A one-dimensional complex A₃B₂ with contact forces

The real line holds three bosons A of mass 3 and charge −1 and two bosons B of mass 5 and charge 6. H = Σpᵢ²/2mᵢ + Σgᵢⱼδ(xᵢ − xⱼ) over ten pairs (ħ = 1), with the charges' products g(AA) = 1, g(AB) = −6 and g(BB) = 36. Is A₃B₂ stable, and where is the bottom E of its spectrum?

Decimal bounds are rounded outwards (lower ones down, upper ones up). Percentages come from the printed bounds.

A pair of reduced mass μ has the cusp exp(−κ|x|), with κ = −μg: κ(AA) = −1 × 3/2 = −3/2, κ(AB) = 6 × 15/8 = 45/4 and κ(BB) = −36 × 5/2 = −90. So AB is bound at −½ × 45/4 × 6 = −135/4.

Hall–Post: the internal kinetic energy is the sum of the pairs' relative ones with weights (mᵢ + mⱼ)/19, and each weight divides that pair's energy. Dropping the AA and BB repulsion leaves E ≥ −6 × (135/4)/(8/19) = −7695/16 = −480.9375.

Barta: E is at least the least Hψ/ψ of any positive ψ. The product ψ of the ten cusps cancels every δ, and decays in each gap at the rate a = Σκ of the pairs spanning it. With vᵢ = −∂ᵢ ln ψ/mᵢ, the six orderings up to reflection have
ordering | a | v | Hψ/ψ = −Σ½mv²
AAABB | 39/2, 42, 135/2, −225/4 | −13/2, −15/2, −17/2, 99/4, −45/4 | −507/8 − 675/8 − 867/8 − 49005/32 − 10125/32 = −33663/16
AABAB | 39/2, 42, −237/4, −225/4 | −13/2, −15/2, 81/4, −1, −45/4 | −507/8 − 675/8 − 32805/32 − 3/2 − 10125/32 = −23853/16
AABBA | 39/2, 42, −237/4, 39/2 | −13/2, −15/2, 81/4, −63/4, 13/2 | −507/8 − 675/8 − 32805/32 − 19845/32 − 507/8 = −29703/16
ABAAB | 39/2, −237/4, −237/4, −225/4 | −13/2, 63/4, 0, −1, −45/4 | −507/8 − 19845/32 − 3/2 − 10125/32 = −16023/16
ABABA | 39/2, −237/4, −237/4, 39/2 | −13/2, 63/4, 0, −63/4, 13/2 | −507/8 − 19845/32 − 19845/32 − 507/8 = −21873/16
BAAAB | −225/4, −237/4, −237/4, −225/4 | 45/4, 1, 0, −1, −45/4 | −10125/32 − 3/2 − 3/2 − 10125/32 = −10173/16
The least value, in AAABB, proves E ≥ −33663/16 = −2103.9375. The rate between AB and A₂B is −237/4, so ψ is not normalizable and is no trial state.

The v need not be a gradient. Squaring ∂ᵢ + mᵢvᵢ proves E ≥ −max Σ½mv² whenever the separation speeds of two neighbours, before and after their exchange, add up to at least −2g: −2 for AA, 12 for AB and −72 for BB. The optimum rounds to this, with v reversed and negated in mirror images.
ordering | v | Σ½mv²
AAABB | −2.91, −3.91, −4.91, 7.03, 0 | 195.3487
AABAB | −5.78, −6.78, 1.42, 1.48, 5.23 | 195.77405
AABBA | −3.95, −4.95, 5.35, −3.09, 5.16 | 195.5224
ABAAB | −7.38, −2.58, 1.22, 0.22, 6.16 | 195.5068
ABABA | −7.76, −1.7, 0, 1.7, 7.76 | 195.1028
BAAAB | −6.2, 1, 0, −1, 6.2 | 195.2
In AABBA, for instance, AA has 2 × (−1) = −2, AB has 10.3 + 1.7 = 12 with ABABA, BB has 2 × (−8.44) = −16.88 and BA has 8.25 + 3.75 = 12 with AABAB. Hence E ≥ −195.77405.

For an upper bound, let the rate in a gap depend freely on the two groups that it separates: a = 15.9 for A–A₂B₂, 14.1 for B–A₃B, 34.9 for A₂–AB₂, 8.2 for AB–A₂B and 61.3 for B₂–A₃.
ordering | probability | v | Σ½mv² | contacts Σga
AAABB | 0.0127 | −5.3, −19/3, −8.8, 9.44, 2.82 | 461.1 | 15.9 + 34.9 − 367.8 + 507.6 = 190.6
AABAB | 0.0947 | −5.3, −19/3, 5.34, −59/30, 2.82 | 199.3 | 15.9 − 209.4 − 49.2 − 84.6 = −327.3
AABBA | 0.0839 | −5.3, −19/3, 5.34, −1.54, 5.3 | 221.7 | 15.9 − 209.4 + 295.2 − 95.4 = 6.3
ABAAB | 0.4029 | −5.3, 1.54, 0, −59/30, 2.82 | 73.75 | −95.4 − 49.2 + 8.2 − 84.6 = −221
ABABA | 0.1786 | −5.3, 1.54, 0, −1.54, 5.3 | 96.13 | −95.4 − 49.2 − 49.2 − 95.4 = −289.2
BAAAB | 0.2272 | −2.82, 59/30, 0, −59/30, 2.82 | 51.37 | −84.6 + 8.2 + 8.2 − 84.6 = −152.8
The unrounded entries give E ≤ −101.5940, and sums of 3, 8 and 24 such functions, with identical particles told apart and then symmetrized, give −118.1159, −129.3396 and −131.0575 (4.5 s).

Against E ≤ −131.0575, relative gaps are 267% for Hall–Post, 1505% for Barta and 49% for the unrounded v, whose bound is −195.4634 (10 ms). Dropping the AA repulsion lowers that to −218.062. Dropping the BB repulsion lowers that to −246.423.

The same bound on the fragments gives thresholds of at least −131.5582 for A + A₂B₂, at least −98.5383 for AB + A₂B, at least −92.4214 for B + A₃B, at least −65.7407 for A₂ + AB₂ and 0 for B₂ + A₃. The upper bound is not below the value for A + A₂B₂, so stability is left open.